A one-dimensional cluster ABC with contact forces

The real line holds one particle A of mass 5, one particle B of mass 5 and one particle C of mass 2. H = Σpᵢ²/2mᵢ + Σgᵢⱼδ(xᵢ − xⱼ) over three pairs (ħ = 1), where g(AB) = −4, g(AC) = −2 and g(BC) = −3. Is ABC stable, and where is the bottom E of its spectrum?

Decimal bounds, including those on the margin of stability, are rounded outwards (lower ones down, upper ones up). Percentages come from the printed bounds.

A pair of reduced mass μ has the cusp exp(−κ|x|), with κ = −μg: κ(AB) = 4 × 5/2 = 10, κ(AC) = 2 × 10/7 = 20/7 and κ(BC) = 3 × 10/7 = 30/7. So AB is bound at −½ × 10 × 4 = −20, AC is bound at −½ × 20/7 × 2 = −20/7 and BC is bound at −½ × 30/7 × 3 = −45/7.

Hall–Post: the internal kinetic energy is the sum of the pairs' relative ones with weights (mᵢ + mⱼ)/12, and each weight divides that pair's energy. That gives E ≥ −20/(5/6) − (20/7)/(7/12) − (45/7)/(7/12) = −1956/49 ≥ −39.9184.

Barta: E is at least the least Hψ/ψ of any positive ψ. The product ψ of the three cusps cancels every δ, and decays in each gap at the rate a = Σκ of the pairs spanning it. With vᵢ = −∂ᵢ ln ψ/mᵢ, the three orderings up to reflection have
ordering | a | v | Hψ/ψ = −Σ½mv² | probability
ABC | 90/7, 50/7 | −18/7, 8/7, 25/7 | −810/49 − 160/49 − 625/49 = −1595/49 | 5/12
ACB | 90/7, 100/7 | −18/7, −5/7, 20/7 | −810/49 − 25/49 − 1000/49 = −1835/49 | 5/24
BAC | 100/7, 50/7 | −20/7, 10/7, 25/7 | −1000/49 − 250/49 − 625/49 = −1875/49 | 3/8
The least value, in BAC, proves E ≥ −1875/49 ≥ −38.2654. The probabilities go as 1/Πa, and averaging gives E ≤ −250/7 ≤ −35.7142.

The v need not be a gradient. Squaring ∂ᵢ + mᵢvᵢ proves E ≥ −max Σ½mv² whenever the separation speeds of two neighbours, before and after their exchange, add up to at least −2g: 8 for AB, 4 for AC and 6 for BC. The optimum rounds to this, with v reversed and negated in mirror images.
ordering | v | Σ½mv²
ABC | −2.69, 1.19, 3.76 | 35.7681
ACB | −2.53, −0.65, 2.78 | 35.74575
BAC | −2.76, 1.36, 3.48 | 35.7784
In ABC, for instance, AB has 3.88 + 4.12 = 8 with BAC and BC has 2.57 + 3.43 = 6 with ACB. Hence E ≥ −35.7784.

For an upper bound, let the rate in a gap depend freely on the two groups that it separates: a = 13 for A–BC, 14.1 for B–AC and 7.2 for C–AB.
ordering | probability | v | Σ½mv² | contacts Σga
ABC | 0.4111 | −2.6, 1.16, 3.6 | 33.22 | −52 − 21.6 = −73.6
ACB | 0.2099 | −2.6, −0.55, 2.82 | 37.08 | −26 − 42.3 = −68.3
BAC | 0.3790 | −2.82, 1.38, 3.6 | 37.60 | −56.4 − 14.4 = −70.8
The unrounded entries give E ≤ −35.7327, and sums of 3, 8 and 24 such functions give −35.7388, −35.7459 and −35.7469 (0.50 s).

Against E ≤ −35.7469, relative gaps are 12% for Hall–Post, 7.0% for Barta and 0.057% for the unrounded v, whose bound is −35.7673 (8 ms). Uncertified, the optimum's multipliers (and the trial state) give probability 0.398 (0.405) to ABC, 0.388 (0.383) to BAC and 0.214 (0.212) to ACB, while ⟨δ⟩ is 10.70 (10.69) for AB, 5.41 (5.46) for AC and 5.97 (5.94) for BC.

Thresholds are −20 for C + AB, −45/7 for A + BC and −20/7 for B + AC. So ABC is stable, by at least 15.7469 and at most 15.7673, against C + AB.